An electron in a three-quarter disc with a harmonic potential and a Neumann wall: Temple and Lehmann bounds

In effective atomic units, H = −½∇² + 0.005r² acts in the 2D continuum region r < 4, 0 < φ < 3π/2, with ∂ψ/∂r = 0 at r = 4 and ψ = 0 on the flat part of the boundary. The wave function is regular at r = 0. Enclose E, the lowest level with the angular factor sin(2φ/3). Levels are counted within that sector.

Bounds, including intermediate ones, are rounded outwards (lower ones down, upper ones up). Gaps and percentages come from the printed numbers.

If E < ρ ≤ E₂, the second level, then (H − E)(H − ρ) ≥ 0. That gives Temple's E ≥ ⟨H⟩ − variance/(ρ − ⟨H⟩) whenever ⟨H⟩ < ρ. Since 0.005r² ≥ 0, and the second level without it is at least 0.7352, E₂ ≥ 0.7352. Rounding down, take ρ = 0.73.

The angular factor is an eigenfunction of the angular Laplacian with eigenvalue −4/9. Put r = 4x and write the radial function as r^(2/3) f(x). On 0 < x < 1,
  Hf = [−75x f″ − 175f′ + 192x³ f]/(2400x).
The measure is x^(7/3) dx, and f needs f′(1) = −(2/3)f(1). The first three basis functions are
  f₁ = 4 − x²,  Hf₁ = 5/24 + (8/25)x² − (2/25)x⁴
  f₂ = 7x² − 4x⁴,  Hf₂ = −35/24 + (8/3)x² + (14/25)x⁴ − (8/25)x⁶
  f₃ = 10x⁴ − 7x⁶,  Hf₃ = −(20/3)x² + (77/8)x⁴ + (4/5)x⁶ − (14/25)x⁸
i, j | ⟨fᵢ, fⱼ⟩ | ⟨fᵢ, Hfⱼ⟩ | ⟨Hfᵢ, Hfⱼ⟩
1, 1 | 189/55 | 91719/246400 | 13357457/314160000
1, 2 | 783/308 | 1241343/4188800 | 11631643/224400000
2, 2 | 783/374 | 8475939/20944000 | ≈0.203537811
1, 3 | 2619/1309 | 1280007/5236000 | ≈0.0561464227
2, 3 | 297/170 | 50748633/120428000 | ≈0.297520025
3, 3 | 594/391 | 29035863/56929600 | ≈0.561826418

Alone, f₁ has ⟨H⟩ = 3397/31360 ≈ 0.10832 and variance 6.392e-4. Subtracting 6.392e-4/0.6217 ≈ 0.00103 gives E ≥ 0.10729.
The 2×2 secular equation ε² − 0.906682ε + 0.0858794 ≈ 0 has roots 0.10746 and 0.79923 (rounded up), so E ≤ 0.10746. Lehmann's vector, which maximizes the Temple bound, is near
  f = 9f₁ − f₂ = 36 − 16x² + 4x⁴,
  Hf = 10/3 + (16/75)x² − (32/25)x⁴ + (8/25)x⁶,
with ⟨H⟩ ≈ 0.10747246 and variance 1.642e-5. Subtracting 1.642e-5/0.6225 ≈ 0.00002638 gives E ≥ 0.1074460.
The 3×3 secular equation ε³ − 3.25725ε² + 2.16133ε − 0.195867 ≈ 0 has roots 0.10745, 0.76409 and 2.3858 (rounded up), so E ≤ 0.10745. Lehmann's vector is near
  f = 77f₁ − 11f₂ + f₃ = 308 − 154x² + 54x⁴ − 7x⁶,
  Hf = 385/12 − (284/25)x² − (539/200)x⁴ + (108/25)x⁶ − (14/25)x⁸,
with ⟨H⟩ ≈ 0.1074496819 and variance 5.020e-7. Subtracting 5.020e-7/0.6226 ≈ 0.0000008063 gives E ≥ 0.107448875.

More polynomials close the gap, which is given relative to Δ = E₂ − E ≈ 0.656:
functions | Ritz upper | Temple with Ritz's vector | Lehmann lower | gap/Δ | seconds
1 | 0.1084 | 0.1072 | 0.1072 | 0.0018 | 0.001
2 | 0.1074527 | 0.1074378 | 0.1074464 | 9.6e-6 | 0.002
3 | 0.10744899 | 0.10744883 | 0.10744888 | 1.7e-7 | 0.004
4 | 0.10744897057 | 0.10744897009 | 0.10744897024 | 5.0e-10 | 0.005

The lower bound that each floor gives, with three functions (the last is min Hψ/ψ for a polynomial with one node):
floor | ρ | Lehmann
potential's minimum | 0.7352 | 0.107448888
local energy | 0.763 | 0.107448964
At ρ = 0.73, raising the lower bound from 0.10744888 to 0.10744897024 closes 82% of the 3-function gap.

Local-energy bounds on the same level with ∂ψ/∂r = −σψ at r = 4:
σ | lower | upper
0 | 0.10744 | 0.10745
0.2 | 0.15948 | 0.15949
2 | 0.30995 | 0.30996
∞ (ψ = 0) | 0.37993 | 0.37994